A moment bootstrap for the Hubbard model on the diamond chain with flux π at n = 4/9

Spin-½ electrons move on an infinite one-dimensional lattice with sites A, B and C in each cell. Each cell's bonds, with the far end's cell offset in brackets, are A–B, A–C, B–A(1), with t = 1; C–A(1), with t = −1. Coordination numbers are 4 for A, and 2 for B and C.

  H = −Σ_bonds t T_ij + Σ_sites U d_i,

with T_ij = Σ_σ (c†_iσ c_jσ + h.c.), n_i = n_i↑ + n_i↓ and d_i = n_i↑ n_i↓. Here U = 8. There are n = 4/9 electrons per site, or 4/3 per cell, and e is the ground-state energy per site. Which families of operators raise the lower bound on e most?

Bounds on e are rounded outwards (lower ones down, upper ones up). Gaps and percentages come from the rounded bounds.

For any operators O_a, the matrix ⟨O_a† O_b⟩ is positive semidefinite. The expectation values (moments) of a ground state averaged over the symmetries of H obey this. So the least energy of all symmetric moments that do, and that have the given density, is a lower bound, which a sum of squares certifies. Symmetries may change signs of c, so within a type a hopping on a bond of opposite t counts with a minus sign. Sites are named by position, so B1 is site B of cell 1. The equations of motion
  [c↑(A1), H] = −[c↑(B0) + c↑(B1) + c↑(C1)] + c↑(C0) + 8 n↓(A1) c↑(A1),
  [c↑(B0), H] = −[c↑(A0) + c↑(A1)] + 8 n↓(B0) c↑(B0)
suggest which O to try.

Positive density matrices on single bonds, kept throughout, give e ≥ −1.2571. At that optimum the amplitudes g = ⟨c†_i↑ c_j↑⟩ around site A have Σg² = 4 × 0.2357² ≈ 0.222, about at Pauli's limit ⟨n↑⟩(1 − ⟨n↑⟩) = 0.333 × 0.667 ≈ 0.222. Operators are taken from windows: those of radius 0 to 3, counted in bonds, around the site B0 hold 1, 3, 8 and 10 sites. Taking as O every c_i and c†_i in the largest window gives −0.8889. That optimum has Σg² = 4 × 0.1667² ≈ 0.111. The site is empty, spin up, spin down or doubly occupied with probabilities 0.333, 0.3335, 0.3335 and 0, for which Cauchy–Schwarz allows 0.3335(√0.333 + √0)² ≈ 0.111. Adding b_iσ = (2n_i,−σ − 1)c_iσ gains nothing at this precision.

Upper bounds come from trial states. Uncorrelated sites, filled at random so as to minimize just the on-site terms, have energy 0. A Hartree–Fock state in a quadrupled cell (local spins up to 0.25, a net spin of 0.11 per site, densities that differ by up to 0.17 on equivalent sites) gives e ≤ −0.6759. Matrix-product states of bond dimension 16 and 40 give e ≤ −0.7496 and −0.7511. A gap is the distance from a lower bound to −0.7511, relative to the energy 0.7511 gained over the uncorrelated sites.

Each round now tries every remaining family and keeps the best. One-site operators fill the window of radius 3, and the others that of radius 2, which has 8 bonds. Here a pair i, j is a bond; a triple i, j, k is any three connected sites; l is two bonds from i; ñ_i = n_i − 1; S is the spin. Adjoints and all spin components are included. The 4-site ρ is the density matrix of the sites A0 B0 C0 A1. A ground state also has ⟨[H, O]⟩ = 0, which is tried for number-conserving O of low degree whose equation needs no new moments. Trials above a size limit were skipped. Each entry is the rise of the rounded lower bound, in percent of the distance 0.1378 from −0.8889 to the upper bound, and 0 stands for anything under 0.05.
family | new moments at first | round 1 | round 2 | round 3 | round 4 | round 5 | round 6
{n_i, n_i², S_i, c†_i c_j} | 106 | 10.7 | 0 | 1.8 | 0 | not tried | not tried
{c_i c_i, c_i c_j} | 39 | 0 | 0 | 0.2 | 0.1 | 0.1 | 0.1
ñ_i c_j | 73 | 24.5 | 4.4 | 7.6 | kept | kept | kept
S_i c_j | 86 | 58.6 | kept | kept | kept | kept | kept
c†_i c_j c_j | 73 | 0 | 4.8 | 4.6 | 4.7 | kept | kept
S_i S_j | 22 | 0 | 0 | 0 | 0 | 0 | 0
{c†_i b_j, b†_i b_j} | 183 | 50.4 | 3.6 | 0.4 | 0 | not tried | not tried
S_i b_j | 86 | 52.5 | 12.2 | 5.9 | not tried | not tried | not tried
ñ_i b_j | 73 | 18.7 | 3.0 | 4.0 | 0.9 | not tried | not tried
c†_i c_j c_k | 693 | 28.7 | 16.9 | kept | kept | kept | kept
S_i c_l | 144 | 0 | 12.1 | not tried | not tried | not tried | not tried
4-site ρ | 268 | 0 | 10.7 | 5.4 | 1.8 | 1.1 | kept
⟨[H, O]⟩ = 0 | 0 | 0 | 0 | 1.1 | 0.8 | 0.5 | 0.4
Once S_i c_j is in, the gain from S_i c_l grows from 0% to 12.1%. Once S_i c_j is in, the gain from 4-site ρ grows from 0% to 10.7%. Most of what {c†_i b_j, b†_i b_j} offered in round 1 is also supplied by S_i c_j. Most of what S_i b_j offered in round 1 is also supplied by S_i c_j.

In the ladder each row adds to those above it. The last columns are some uncertified means at one optimum. Sums and limits use their unrounded values.
added | moments | largest matrix | seconds for this solve alone | lower bound | gap | d_i on A | T_ij | S_i·S_j | Σg² | its Cauchy–Schwarz limit
bonds only | 14 | 4 | <0.1 | −1.2571 | 67% | 0.000 | 0.943 | 0.000 | 0.222 | 0.111
c_i | 20 | 10 | <0.1 | −0.8889 | 18% | 0.000 | 0.667 | −0.017 | 0.111 | 0.111
b_i | 35 | 20 | <0.1 | −0.8889 | 18% | 0.000 | 0.667 | −0.023 | 0.111 | 0.111
S_i c_j | 121 | 36 | <0.1 | −0.8082 | 7.6% | 0.011 | 0.628 | −0.002 | 0.099 | 0.162
c†_i c_j c_k | 976 | 120 | 4 | −0.7849 | 4.5% | 0.010 | 0.613 | −0.015 | 0.094 | 0.161
ñ_i c_j | 1134 | 136 | 8 | −0.7744 | 3.1% | 0.011 | 0.607 | −0.016 | 0.092 | 0.162
c†_i c_j c_j | 1318 | 152 | 9 | −0.7679 | 2.2% | 0.011 | 0.603 | −0.017 | 0.091 | 0.163
4-site ρ | 1512 | 152 | 13 | −0.7664 | 2.0% | 0.011 | 0.603 | −0.017 | 0.091 | 0.163
⟨[H, O]⟩ = 0 | 1512 | 152 | 14 | −0.7658 | 2.0% | 0.012 | 0.606 | −0.018 | 0.092 | 0.164

From the bound −0.7658 after round 6, leaving out c†_i c_j c_k costs 0.0175; ñ_i c_j costs 0.0057; c†_i c_j c_j costs 0.0051; S_i c_j costs 0.0036; b_i costs 0.0021; 4-site ρ costs 0.0014; c_i costs 0.0008; ⟨[H, O]⟩ = 0 costs 0.0006.

The gap 0.0147 of the best bound splits among the terms of H by the difference of their uncertified means (each T as on the first bond of its type):
term | coefficient per site | mean in the bound | in the best trial state | part of the gap
d_i on A | 8/3 | 0.01213 | 0.01249 | 0.0010
d_i on B and C | 16/3 | 0.00186 | 0.00244 | 0.0031
T_ij | −4/3 | 0.60598 | 0.59809 | 0.0105
These approximate parts add up to 0.0146.

Result: −0.7658 ≤ e ≤ −0.7511, a gap of 2.0%. The best mean-field energy found, −0.6759, is too high by 0.0752 to 0.0899.